A lower bound worked in full for triplet H₃SiP, (4e, 4o)

The model geometry, chosen for the triplet, is C3v, with these bond lengths in Å: Si–P 2.26; each Si–H 1.49. Angle: H1–Si–H2 109°. H is the Coulomb Hamiltonian of 4 electrons in the 4 natural orbitals of a ³A″ CASSCF/cc-pVDZ solution, with 14 inner orbitals (11 a′, 3 a″) kept full.

Orbitals (Cs labels; main atomic weights):
1 (a′): σ(Si–P); P 3p 54%, Si 3p 29%
2 (a′), 3 (a″): P 3p
4 (a′): σ*(Si–P); P 3p 34%, Si 3p 30%

With E_pq = Σ_σ a†_pσ a_qσ, and leaving out the constant energy of the nuclei and inner orbitals, H = Σ h_pq E_pq + ½ Σ (pq|rs)(E_pq E_rs − δ_qr E_ps). The integrals below, rounded to whole millihartrees (mEh), define this finite model, whose lower bounds say nothing about the continuum. Those not related to them by permutation symmetry are zero.
h₁₁ = −1648, h₂₂ = −1393, h₃₃ = −1393, h₄₄ = −1092, h₁₄ = −106
(11|11) = 478, (22|22) = 410, (33|33) = 410, (44|44) = 438, (11|22) = 348, (11|33) = 348, (11|44) = 440, (22|33) = 365, (22|44) = 340, (33|44) = 340
(12|12) = 22, (13|13) = 22, (14|14) = 99, (23|23) = 23, (24|24) = 17, (34|34) = 17
(11|14) = −9, (12|24) = 15, (13|34) = 15, (14|22) = 65, (14|33) = 65, (14|44) = −18

Enclose its lowest triplet energy E by a trial state and a certificate short enough to check.

Energy bounds are rounded outwards (lower ones down, upper ones up), and floors on eigenvalues and the certificate's constant are rounded down. Gaps come from the printed energies.

The determinant Φ with occupations |2110⟩ and parallel open spins has E₀ = 2h₁₁ + h₂₂ + h₃₃ + (11|11) + 2(11|22) + 2(11|33) + (22|33) − (12|12) − (13|13) − (23|23) = −3914. These orthogonal functions have its spin:
E₄₁²Φ/2, with coupling to Φ (14|14) = 99, lies −2h₁₁ + 2h₄₄ − (11|11) + (44|44) − 2(11|22) − 2(11|33) + 2(22|44) + 2(33|44) + (12|12) + (13|13) − (24|24) − (34|34) = 1050 above it
E₄₂E₂₁Φ, with squared norm 2 and coupling to Φ h₁₄ + (11|14) + (12|24) + (14|22) + (14|33) = 30
E₃₁E₄₃Φ, with squared norm 2 and coupling to Φ −h₁₄ − (11|14) + (12|24) + 2(13|34) − (14|22) − (14|33) = 30
On Φ and these, H − E₀ has the lower triangle [0; 99, 1050; 30, −39, 967; 30, −21, −83, 987]. The coefficients 1, −0.1, −0.04, −0.03 give E ≤ −3914 − 11.7017/1.015 ≤ −3925.52. Full CI, which is numerically exact, gives E ≤ −3925.587, so the correlation energy E₀ − E is 11.587 mEh.

On 4 electrons, H is a sum over pairs of K = (h + h′)/3 + v, where h and h′ act on the pair's two electrons and v is their repulsion. A triplet has on average 2 singlet and 4 triplet pairs. Each costs at least K's lowest eigenvalue for its spin (the D condition). The normalized pair 11 has 2×(−1648)/3 + 478 = −620.7, and 12 has (−1648 − 1393)/3 + 348 ± 22. Here are K's blocks, as rounded lower triangles, each with a floor on its eigenvalues that was proved by exact elimination.
Singlet 11, 14, 22, 33, 44: [−620.7; −62.7, −374.3; 22.0, 21.2, −518.7; 22.0, 21.2, 23.0, −518.7; 99.0, −75.4, 17.0, 17.0, −290.0] ≥ −659.7
Singlet 12, 24: [−643.7; 44.7, −471.3] ≥ −654.7
Singlet 13, 34: [−643.7; 44.7, −471.3] ≥ −654.7
Singlet 23: at least −540.7
Triplet 12, 24: [−687.7; −14.7, −505.3] ≥ −688.9
Triplet 13, 34: [−687.7; −14.7, −505.3] ≥ −688.9
Triplet 14: at least −572.4
Triplet 23: at least −586.7
So E ≥ −2×659.7 − 4×688.9 = −4075.0, a gap of 1289% of the correlation energy.

Holes give the Q condition. The full shell has the Fock elements F₁₁ = −1648 + 478 + 2×348 − 22 + 2×348 − 22 + 2×440 − 99 = 959, F₂₂ = −1393 + 410 + 2×348 − 22 + 2×365 − 23 + 2×340 − 17 = 1061, F₃₃ = −1393 + 410 + 2×348 − 22 + 2×365 − 23 + 2×340 − 17 = 1061, F₄₄ = −1092 + 438 + 2×440 − 99 + 2×340 − 17 + 2×340 − 17 = 1453 and F₁₄ = 97, and the energy tr(h + F) = −992. Its 4 holes have −F for h and the same repulsion, and form 2 singlet and 4 triplet pairs.
Singlet 11, 14, 22, 33, 44: [−161.3; −58.5, −265.0; 22.0, 21.2, −297.3; 22.0, 21.2, 23.0, −297.3; 99.0, −71.2, 17.0, 17.0, −530.7] ≥ −567.8
Singlet 12, 24: [−303.3; 47.7, −481.0] ≥ −493.0
Singlet 13, 34: [−303.3; 47.7, −481.0] ≥ −493.0
Singlet 23: at least −319.4
Triplet 12, 24: [−347.3; −17.7, −515.0] ≥ −516.9
Triplet 13, 34: [−347.3; −17.7, −515.0] ≥ −516.9
Triplet 14: −463.0
Triplet 23: at least −365.4
So E ≥ −992 − 2×567.8 − 4×516.9 = −4195.2, a gap of 2327%.

Subtracting squares first does better. Let γ_pq = ⟨E_pq⟩ and Γ_pq,rs = Σ_στ ⟨a†_pσ a†_qτ a_sτ a_rσ⟩ = Γ_qp,sr = Γ_rs,pq in a real state, so that ⟨H⟩ = Σ h_pq γ_pq + ½ Σ (pr|qs) Γ_pq,rs. ‖B‖² is ⟨B†B⟩ summed over any spin components, P†_pq = a†_p↑a†_q↓ + a†_q↑a†_p↓ (one term if p = q), and σ_pq = a†_p σ a_q with Pauli's matrices.
s₁ = ‖P†₁₄ − 0.5P†₁₁ − 0.06P†₄₄‖² = 2.2536 − 1.25γ₁₁ − 1.0036γ₄₄ + 1.12γ₁₄ + 0.125Γ₁₁,₁₁ + Γ₁₄,₁₄ + Γ₁₄,₄₁ + 0.0018Γ₄₄,₄₄ − Γ₁₁,₁₄ + 0.03Γ₁₁,₄₄ − 0.12Γ₁₄,₄₄
s₂ = ‖E₁₁ − E₂₂ − E₃₃ + 0.94E₄₄‖² = γ₁₁ + γ₂₂ + γ₃₃ + 0.8836γ₄₄ + Γ₁₁,₁₁ − 2Γ₁₂,₁₂ − 2Γ₁₃,₁₃ + 1.88Γ₁₄,₁₄ + Γ₂₂,₂₂ + 2Γ₂₃,₂₃ − 1.88Γ₂₄,₂₄ + Γ₃₃,₃₃ − 1.88Γ₃₄,₃₄ + 0.8836Γ₄₄,₄₄
s₃ = ‖σ₁₄ − 0.1σ₄₁ − 0.05σ₂₂ − 0.05σ₃₃‖² = 0.03γ₁₁ + 0.0075γ₂₂ + 0.0075γ₃₃ + 3γ₄₄ − 2.02Γ₁₄,₁₄ − 1.01Γ₁₄,₄₁ − 0.0075Γ₂₂,₂₂ − 0.005Γ₂₃,₂₃ − 0.01Γ₂₃,₃₂ − 0.0075Γ₃₃,₃₃ + 0.6Γ₁₁,₄₄ + 0.18Γ₁₂,₂₄ + 0.09Γ₁₂,₄₂ + 0.18Γ₁₃,₃₄ + 0.09Γ₁₃,₄₃
s₄ = ‖P†₁₁ + 0.74P†₂₂ + 0.74P†₃₃ + 0.1P†₄₄‖² = 2.1052 − γ₁₁ − 0.5476γ₂₂ − 0.5476γ₃₃ − 0.01γ₄₄ + 0.5Γ₁₁,₁₁ + 0.2738Γ₂₂,₂₂ + 0.2738Γ₃₃,₃₃ + 0.005Γ₄₄,₄₄ + 0.74Γ₁₁,₂₂ + 0.74Γ₁₁,₃₃ + 0.1Γ₁₁,₄₄ + 0.5476Γ₂₂,₃₃ + 0.074Γ₂₂,₄₄ + 0.074Γ₃₃,₄₄
s₅ = ‖E₁₃ + 0.1E₄₃‖² = 1.01γ₃₃ + Γ₁₃,₃₁ + 0.01Γ₃₄,₄₃ + 0.2Γ₁₃,₃₄
s₆ = ‖E₁₂ + 0.1E₄₂‖² = 1.01γ₂₂ + Γ₁₂,₂₁ + 0.01Γ₂₄,₄₂ + 0.2Γ₁₂,₂₄

In ⟨H⟩ − 120s₁ − 8s₂ − 146.5s₃ − 29s₄ − 11.2s₅ − 11.2s₆, these coefficients change:
constant: −2.2536×120 − 2.1052×29 ≥ −331.49
γ₁₁: −1648 + 1.25×120 − 8 − 0.03×146.5 + 29 ≈ −1481.4
γ₂₂: −1393 − 8 − 0.0075×146.5 + 0.5476×29 − 1.01×11.2 ≈ −1397.53
γ₃₃: −1393 − 8 − 0.0075×146.5 + 0.5476×29 − 1.01×11.2 ≈ −1397.53
γ₄₄: −1092 + 1.0036×120 − 0.8836×8 − 3×146.5 + 0.01×29 ≈ −1417.85
γ₁₄: −212 − 1.12×120 = −346.4
Γ₁₁,₁₁: 239 − 0.125×120 − 8 − 0.5×29 = 201.5
Γ₁₂,₁₂: 348 + 2×8 = 364
Γ₁₂,₂₁: 22 − 11.2 = 10.8
Γ₁₃,₁₃: 348 + 2×8 = 364
Γ₁₃,₃₁: 22 − 11.2 = 10.8
Γ₁₄,₁₄: 440 − 120 − 1.88×8 + 2.02×146.5 = 600.89
Γ₁₄,₄₁: 99 − 120 + 1.01×146.5 ≈ 126.97
Γ₂₂,₂₂: 205 − 8 + 0.0075×146.5 − 0.2738×29 ≈ 190.16
Γ₂₃,₂₃: 365 − 2×8 + 0.005×146.5 ≈ 349.73
Γ₂₃,₃₂: 23 + 0.01×146.5 ≈ 24.47
Γ₂₄,₂₄: 340 + 1.88×8 = 355.04
Γ₂₄,₄₂: 17 − 0.01×11.2 ≈ 16.89
Γ₃₃,₃₃: 205 − 8 + 0.0075×146.5 − 0.2738×29 ≈ 190.16
Γ₃₄,₃₄: 340 + 1.88×8 = 355.04
Γ₃₄,₄₃: 17 − 0.01×11.2 ≈ 16.89
Γ₄₄,₄₄: 219 − 0.0018×120 − 0.8836×8 − 0.005×29 ≈ 211.57
Γ₁₁,₁₄: −18 + 120 = 102
Γ₁₁,₂₂: 22 − 0.74×29 = 0.54
Γ₁₁,₃₃: 22 − 0.74×29 = 0.54
Γ₁₁,₄₄: 99 − 0.03×120 − 0.6×146.5 − 0.1×29 = 4.6
Γ₁₂,₂₄: 30 − 0.18×146.5 − 0.2×11.2 = 1.39
Γ₁₂,₄₂: 130 − 0.09×146.5 ≈ 116.82
Γ₁₃,₃₄: 30 − 0.18×146.5 − 0.2×11.2 = 1.39
Γ₁₃,₄₃: 130 − 0.09×146.5 ≈ 116.82
Γ₁₄,₄₄: −36 + 0.12×120 = −21.6
Γ₂₂,₃₃: 23 − 0.5476×29 ≈ 7.12
Γ₂₂,₄₄: 17 − 0.074×29 ≈ 14.85
Γ₃₃,₄₄: 17 − 0.074×29 ≈ 14.85
Sharing each, unrounded, among its equal moments gives new integrals, and a new K.
Singlet 11, 14, 22, 33, 44: [−584.60; −9.52, −238.56; 0.54, 21.21, −551.37; 0.54, 21.21, 7.12, −551.37; 4.60, −96.92, 14.85, 14.85, −522.09] ≥ −584.97
Singlet 12, 24: [−584.84; 1.37, −566.53] ≥ −584.95
Singlet 13, 34: [−584.84; 1.37, −566.53] ≥ −584.95
Singlet 23: at least −557.49
Triplet 12, 24: [−606.44; 0.02, −600.31] ≥ −606.45
Triplet 13, 34: [−606.44; 0.02, −600.31] ≥ −606.45
Triplet 14: at least −492.49
Triplet 23: at least −606.42
So E ≥ −331.49 − 2×584.97 − 4×606.45 = −3927.23, a gap of 14%, and with the short trial state −3927.23 ≤ E ≤ −3925.52.

What each square buys, with the weights optimized afresh each time:
square | E ≥ with those up to it | E ≥ with all but it
s₁ | −4012.0 | −3962.4
s₂ | −3988.7 | −3958.3
s₃ | −3954.5 | −3942.1
s₄ | −3944.6 | −3941.0
s₅ | −3944.6 | −3944.6
s₆ | −3927.2 | −3944.6

A semidefinite program over all squares of aa, a†a† and a†a (DQG) certifies −3926.473 (a gap of 7.6%, in 0.03 s). Adding T1 and T2′, the sums of two squares of cubic operators whose three-electron terms cancel, gives −3925.588 (exact but for rounding).